Quantum energy of scalar vibrations on the square–hexagon–dodecagon lattice with two types of bond at T = 1/4

The infinite square–hexagon–dodecagon lattice has sites A to L in each cell (r₁,r₂). With a bare letter meaning cell 0, the bonds of type 1 are the translates of A–B, A–L(0,−1), B–K(1,−1), C–D, C–E, D–F, E–H, F–I, G–J(−1,0), G–K, H–I and J–L; those of type 2 are the translates of A–C, B–D, E–G, F–J, H–K and I–L. Each site has one displacement u, with mass 4 on A and 1 on B, C, D, E, F, G, H, I, J, K, L and a pinning energy (1/2)u². Bonds have energy ½κ(u − u′)², with κ = 3 on type 1 and 1 on type 2. With ħ and Boltzmann's constant 1, bound W, the excess of the quantum over the classical mean energy per mode.

Bounds are rounded outwards (lower ones down, upper ones up), and the gaps between them come from the printed numbers.

W is the mean of g = T(y coth y − 1), y = 2√x, over the eigenvalues x = ω² of D, the matrix of force constants with each row divided by the mass of its site. As a sum of 2Tx/(x + ν²) over Matsubara frequencies ν, g(x) has derivatives of alternating sign. The largest absolute row sum of D is 15, so x ≤ 15, and pinning gives x ≥ 1/4.

Site A has two springs of 3 to mass 1 and one spring of 1 to mass 1, so Dᵢᵢ = 2 and (D²)ᵢᵢ = 2² + 2×9/4 + 1/4 = 35/4.
Each of the two sites B and L has one spring of 3 to mass 4, one spring of 3 to mass 1 and one spring of 1 to mass 1, so Dᵢᵢ = 8 and (D²)ᵢᵢ = 8² + 9/4 + 9 + 1 = 305/4.
Site C has two springs of 3 to mass 1 and one spring of 1 to mass 4, so Dᵢᵢ = 8 and (D²)ᵢᵢ = 8² + 2×9 + 1/4 = 329/4.
Each of the eight sites D, E, F, G, H, I, J and K has two springs of 3 to mass 1 and one spring of 1 to mass 1, so Dᵢᵢ = 8 and (D²)ᵢᵢ = 8² + 2×9 + 1 = 83.

For k = 0, 1, …, the moments mₖ = ⟨xᵏ⟩ begin 1, 15/2, 605/8, 6895/8, 333939/32, 4189595/32, 215358385/128, 2817633771/128. The means of (15 − x)xᵏ begin 15/2, 295/8, 545/2, 79761/32, 409745/16, 36017315/128. Those of (x − 1/4)xᵏ begin 29/4, 295/4, 26975/32, 81761/8, 16424441/128, 105584395/64, and with both factors 35, 8425/32, 77581/32, 3198199/128.

A Gauss, Radau or Lobatto rule replaces the spectrum by a few weighted nodes with the same moments up to order K, fixing none, one or both ends of x's range as nodes. The others are the roots of a polynomial that is orthogonal under the weight which vanishes at those ends. The rule integrates a Hermite interpolant of g, whose remainder has one sign, so rules with a node at 1/4 give lower bounds and the others upper bounds.
K = 1: Lobatto gives (30/59) g(1/4) + (29/59) g(15) ≈ 0.0398 + 0.8290, so W ≥ 0.868.
   Gauss gives g(15/2), so W ≤ 1.120.
K = 2: Radau gives (310/1151) g(1/4) + (841/1151) g(295/29) ≈ 0.0211 + 0.9825, so W ≥ 1.003.
   Radau gives (90/121) g(59/12) + (31/121) g(15) ≈ 0.639 + 0.432, so W ≤ 1.071.
K = 3: Lobatto gives 0.1822 g(1/4) + 0.6436 g(1685/224) + 0.1742 g(15) ≈ 0.0143 + 0.7217 + 0.2938, so W ≥ 1.029.
   Gauss, from the roots of 248x² − 3772x + 9535, gives 0.5119 g(3.202) + 0.4881 g(12.01) ≈ 0.331 + 0.724, so W ≤ 1.055.
K = 4: Radau, from the roots of 688600x² − 12213208x + 44173215, gives 0.11295 g(1/4) + 0.49536 g(5.061) + 0.39169 g(12.675) ≈ 0.0088 + 0.4335 + 0.5993, so W ≥ 1.0416.
   Radau, from the roots of 35020x² − 442652x + 903979, gives 0.41403 g(2.5611) + 0.477528 g(10.0788) + 0.108446 g(15) ≈ 0.22889 + 0.63863 + 0.18289, so W ≤ 1.0505.
K = 5: Lobatto, from the roots of x² − 15.202662x + 45.090559, gives 0.08211 g(1/4) + 0.430710 g(4.03907) + 0.4086997 g(11.16359) + 0.078483 g(15) ≈ 0.006426 + 0.325410 + 0.580600 + 0.132361, so W ≥ 1.0447.
   Gauss, from the roots of 9299060x³ − 211884760x² + 1316556533x − 1865016360, gives 0.316084 g(2.0087) + 0.384142 g(7.5468) + 0.299774 g(13.23) ≈ 0.14652 + 0.43163 + 0.47024, so W ≤ 1.0484.

Gaps are relative to the last row's midpoint, W ≈ 1.05, and some odd K are skipped.
K | W ≥ | W ≤ | gap/W
6 | 1.0460 | 1.0476 | 0.15%
7 | 1.04655 | 1.04720 | 0.062%
8 | 1.04688 | 1.04712 | 0.023%
10 | 1.047012 | 1.047050 | 0.0036%
12 | 1.0470323 | 1.0470386 | 0.00060%
14 | 1.04703640 | 1.04703720 | 7.6×10⁻⁵%
These rules and 20 exact moments took 0.4 s. The Wigner–Kirkwood series begins 5/2 − 121/18 + 788/27 − 222626/1575 ≈ −116.4, with growing terms. Over a range of T, K = 8 gives:
T | W ≥ | W ≤
1 | 0.541903 | 0.541904
1/2 | 0.829789 | 0.829792
1/4 | 1.04688 | 1.04712
1/8 | 1.1686 | 1.1698
1/16 | 1.2308 | 1.2323

Taking diagonal elements on E alone, with moments 1, 8, 83, 968, 47849/4, 305689/2, …, bounds its kinetic energy per coordinate: 0.67560036 ≤ ⟨p²/2m⟩ ≤ 0.67560061, where classically it is 1/8.